A donor in a parabolic dot and a magnetic field

The confinement has ω_x = 0.1, ω_y = 0.1 and ω_z = 0.1, and B = 1 lies along z. In effective atomic units and without spin, H = ½(p + A)² + 0.005x² + 0.005y² + 0.005z² − 1/r, with A = (−½y, ½x, 0). Enclose E, the lowest level with L_z = m = −3 and even parity under z → −z, in the 3D continuum.

Bounds, including intermediate ones, are rounded outwards (lower ones down, upper ones up), and each ε up to which W ≥ 0 is proved is rounded down. Gaps and percentages come from the printed numbers.

In this sector H = H₀ − 1/r with H₀ = ½p² + 0.13ρ² + 0.005z² − 1.5, where ρ² = x² + y². Its transverse frequency is 0.5099. Its spectrum in the sector starts at E₀ = 4·0.5099 + 0.5·0.1 − 1.5 ≈ 0.5896.

Dropping the harmonic terms leaves the Coulomb level n = 4, so E ≥ −1/32 − 1.5. By the diamagnetic inequality, 0.45(p + A)² − 1/r ≥ −0.5/0.9. The rest of H is at least 0.1024, so E ≥ −0.4532. The tangent 0.13ρ² ≥ 1.467 − 4.13875/ρ² turns |m| = 3 into 0.85 and n into 1.85, so dropping the well in z, E ≥ −0.1791. Giving 0.08p² to the attraction puts its level n = 4 at −0.03125/0.16. Then H₀ − 0.08p² starts at 2.0896·√0.84 − 1.5 ≥ 0.4151. Together, E ≥ 0.2197. From above, the trial function r³ e^(−λr) with nℓ = 4f has ⟨H⟩ = 0.5λ² − 0.25λ − 1.5 + 2.6125/λ², and λ = 1.6 gives E ≤ 0.4006.

To prove E ≥ ε, show that H − ε has no negative eigenvalue. For a share t of the kinetic energy, write H − ε = [t(p² + λ²)/2 − 1/r] + W. The bracket is diagonal in the Sturmians, which are Coulomb functions with the common exponent λ and ⟨1/r⟩ = 1. Its entries are tλn − 1, with n = radial nodes + ℓ + 1, so only the first few are negative. If W ≥ 0, then W ≥ WP(PWP)⁻¹PW for any projector P (Aronszajn), and with P on a few Sturmians that leaves a finite matrix. For one function φ, with w = ⟨s, Wφ⟩ on each Sturmian s, the determinant changes sign, so that one negative eigenvalue is lifted, if ⟨φ, Wφ⟩ + Σw²/(tλn − 1) < 0. Sturmians left out of a table have w = 0.

Take t = 0.131, λ = 1.8 and ε = 0.235. Then H₀ − 0.0655p² starts at 2.08961·√0.869 − 1.5 ≥ 0.44793. That is at least ε + tλ²/2 = 0.44722, so W ≥ 0. For the single Sturmian φ with nℓ = 4f,
  Wφ = [6.2568/r − 3.355 + 0.13ρ² + 0.005z²]φ.
The table has each operator's element between s and φ at λ = 1. By scaling, w is their sum with the weights −3.355/1.8 ≈ −1.8639, 0.13/1.8³ ≈ 0.022291 and 0.005/1.8³ ≈ 8.5734e-4, plus 6.2568 for s = φ.
s (nℓ) | overlap | ρ² | z² | w | tλn − 1 | w²/(tλn − 1)
4f | 4 | 80 | 10 | 0.5931 | −0.0568 | −6.193
5f | −√2 | −60√2 | −15√2/2 | 0.7354 | 0.179 | 3.021
6f | 0 | 40 | 5 | 0.8959 | 0.4148 | 1.935
6h | 0 | −8√5 | 8√5 | −0.3834 | 0.4148 | 0.3544
7f | 0 | −4√30/3 | −√30/6 | −0.1636 | 0.6506 | 0.04114
7h | 0 | 4√15/3 | −4√15/3 | 0.1107 | 0.6506 | 0.01884
The last column and ⟨φ, Wφ⟩ = 0.5931 add up to −0.23 < 0. That lifts the bracket's only negative entry, so E ≥ 0.235.

Now P takes all Sturmians with n ≤ N. The upper bound is Rayleigh–Ritz's in the same shells, with its own λ, and both are checked in interval arithmetic.
N | functions | λ | t | lower | upper | gap/binding | seconds, given λ
4 | 1 | 1.7 | 0.14 | 0.235 | 0.41 | 0.52 | 0.01
5 | 2 | 2.2 | 0.1 | 0.240 | 0.328 | 0.26 | 0.01
6 | 4 | 1.8 | 0.1273 | 0.2454 | 0.277 | 0.094 | 0.02
8 | 9 | 2.5 | 0.081 | 0.2496 | 0.2567 | 0.021 | 0.01
10 | 16 | 2 | 0.1099 | 0.25157 | 0.25288 | 0.0039 | 0.02
13 | 30 | 2.5 | 0.08053 | 0.252007 | 0.25216 | 4.5e-4 | 0.02
17 | 56 | 3 | 0.06069 | 0.2520465 | 0.2520541 | 2.3e-5 | 0.04
23 | 110 | 3 | 0.06069 | 0.25205019 | 0.25205037 | 5.3e-7 | 0.09
With E₀ ≈ 0.589607805, the binding energy obeys 0.33755743 ≤ E₀ − E ≤ 0.33755762, and relative gaps use its lower end. The earlier lower bounds fall short of the best upper one by 528% (free atom), 209% (diamagnetic inequality), 128% (tangent), 9.6% (shared kinetic energy) and 5.1% (one-function projection). For a host like InP (mass 0.08, permittivity 12.5) the energy unit is 13.9 meV, so this level lies about 4.69 meV below E₀ at 9.63 T.

Keeping only the lowest angular momenta, at N = 17 and the same λ, with t searched afresh:
max ℓ | its weight in ψ at N = 23 (uncertified) | lower | upper
3 | 0.8925 | 0.241 | 0.302
5 | 0.0924 | 0.2505 | 0.263
7 | 0.0129 | 0.25176 | 0.2543
9 | 0.0019 | 0.251991 | 0.25252
11 | 2.8e-4 | 0.252039 | 0.252143

At N = 17 and λ = 3, a small t leaves more Sturmians with tλn < 1, and a large t makes W ≥ 0 fail sooner:
t | 1/(tλ) | W ≥ 0 is proved up to ε = | lower
0.006 | 55.6 | 0.5563 | none found
0.02 | 16.7 | 0.4786 | 0.2502
0.03 | 11.1 | 0.4230 | 0.25191
0.06069 | 5.49 | 0.2521 | 0.2520465
0.12 | 2.78 | −0.0798 | −0.080

The best Ritz function's moments (uncertified), with the first trial's in brackets, are ⟨1/r⟩ ≈ 0.355 (0.400), ⟨ρ²⟩ ≈ 7.32 (7.81) and ⟨z²⟩ ≈ 2.65 (0.977).

Other levels, bounded the same way:
sector | level | lower | upper | level − E ≥ | ≤
m = 0, even in z | 1 | −0.32220 | −0.32219 | −0.57426 | −0.57424
m = 0, odd in z | 1 | 0.28511 | 0.28512 | 0.03305 | 0.03307
m = −1, even in z | 1 | 0.06838 | 0.06841 | −0.18368 | −0.18364

Varying a factor on the confining frequencies:
factor | E₀ | binding at least | at most
0.3 | 0.5186 | 0.31364 | 0.31365
0.7 | 0.5545 | 0.32835 | 0.32836
1 | 0.5896 | 0.33755 | 0.33756
1.4 | 0.6469 | 0.34836 | 0.34837